Inner projections for two anyons with statistics parameter 1/2 in a trap, with Rydberg-dressed repulsion

Two anyons in a plane gain the phase exp(iπα), α = 1/2, on exchange, and their wavefunction vanishes at contact. They have H = ½(p₁² + p₂² + r₁² + r₂²) + V in oscillator units, with V = 50/(64 + r⁶) at distance r. E is the second level with relative angular momentum −2 + α and an unexcited centre of mass.

Bounds are rounded outwards (lower ones down, upper ones up). Gaps come from the printed numbers.

Write the state as f(r) times the free r^(3/2) exp(−r²/4). On f, H = 7/2 + K + V, and means ⟨…⟩ have the weight r⁴ exp(−r²/2). Here Krᵏ = k rᵏ − k(k + 3) rᵏ⁻², so Kr² = −10 + 2r², Kr³ = −18r + 3r³ and Kr⁴ = −28r² + 4r⁴. Its levels are 0, 2, 4, 6, … ⟨Krᵏ⟩ = 0 and ⟨r⟩ = μ = (8/3)√(2/π) ≈ 2.127692 give ⟨r²⟩ = 5, ⟨r³⟩ = 6μ, ⟨r⁴⟩ = 35, ⟨r⁵⟩ = 48μ, ⟨r⁶⟩ = 315, ⟨r⁷⟩ = 480μ, ⟨r⁸⟩ = 3465, ⟨r⁹⟩ = 5760μ, ⟨r¹⁰⟩ = 45045, ⟨r¹¹⟩ = 80640μ, ⟨r¹²⟩ = 675675, ⟨r¹³⟩ = 1290240μ and ⟨r¹⁴⟩ = 11486475.

Schwarz's inequality gives V ≥ |g⟩⟨g|/⟨g²/V⟩ for any g. Choosing g = (K − ε)f makes this weaker repulsion solvable: it lifts as many of K's levels above ε as the quadratic form G = ⟨fg⟩ + ⟨g²/V⟩ has negative directions. Try f = 1 − (1/5)r², with Kf = 2 − (2/5)r² and 1/V = (64 + r⁶)/50:
⟨f²⟩ = ⟨1 − (2/5)r² + (1/25)r⁴⟩ = 1 − 2 + 7/5 = 2/5
⟨(64 + r⁶)f²⟩ = ⟨64 − (128/5)r² + (64/25)r⁴ + r⁶ − (2/5)r⁸ + (1/25)r¹⁰⟩ = 3782/5.
So G = (1891/125)(ε − 2)² − (2/5)(ε − 2), negative from 2.000 to 2.026. Hence E − 7/2 ≥ 2.026.

At ε = 2.252, one of two levels must be lifted:
f = 1 − 0.0712r² − 0.0532r³ + 0.00325r⁴
g = −1.54 + 0.9576r − 0.0730576r² − 0.0397936r³ + 0.005681r⁴
⟨fg⟩ ≈ ⟨−1.54 + 0.9576r + 0.0365904r² − 0.02604672r³ − 0.045066619r⁴ + 0.0098321686r⁵ + 0.0014750951r⁶ − 0.0004315584r⁷ + 0.00001846325r⁸⟩ ≈ −0.137383
⟨g²/V⟩ ≈ ⟨3.035648 − 3.7752422r + 1.4617794r² − 0.022215203r³ − 0.11311715r⁴ + 0.021369217r⁵ + 0.048396416r⁶ − 0.059566893r⁷ + 0.022881614r⁸ − 0.00034711255r⁹ − 0.0017674554r¹⁰ + 0.00033389402r¹¹ + 0.000015069003r¹² − 9.0426977×10⁻⁶r¹³ + 6.4547522×10⁻⁷r¹⁴⟩ ≈ 0.137333.
G ≈ −0.000050 < 0, so E − 7/2 ≥ 2.252. Bazley's projection on 2, 3, 4, 8 and 16 of K's eigenfunctions gives 2.056, 2.151, 2.218, 2.2597 and 2.262228.

Building f from the first n of 1, r², r³, …, with Rayleigh–Ritz in the same, encloses E − 7/2. Gaps are relative to V's shift of this level, about 0.262.
n | lower | upper | gap | time
3 | 2.202 | 2.263 | 23% | 9 ms
4 | 2.252 | 2.263 | 4.2% | 10 ms
6 | 2.2570 | 2.2624 | 2.1% | 20 ms
8 | 2.26131 | 2.26231 | 0.38% | 30 ms
12 | 2.26216 | 2.26230 | 0.053% | 70 ms
16 | 2.262280 | 2.262297 | 0.0065% | 0.10 s
24 | 2.26229645 | 2.26229680 | 0.00013% | 0.27 s
So 5.76229645 ≤ E ≤ 5.76229680.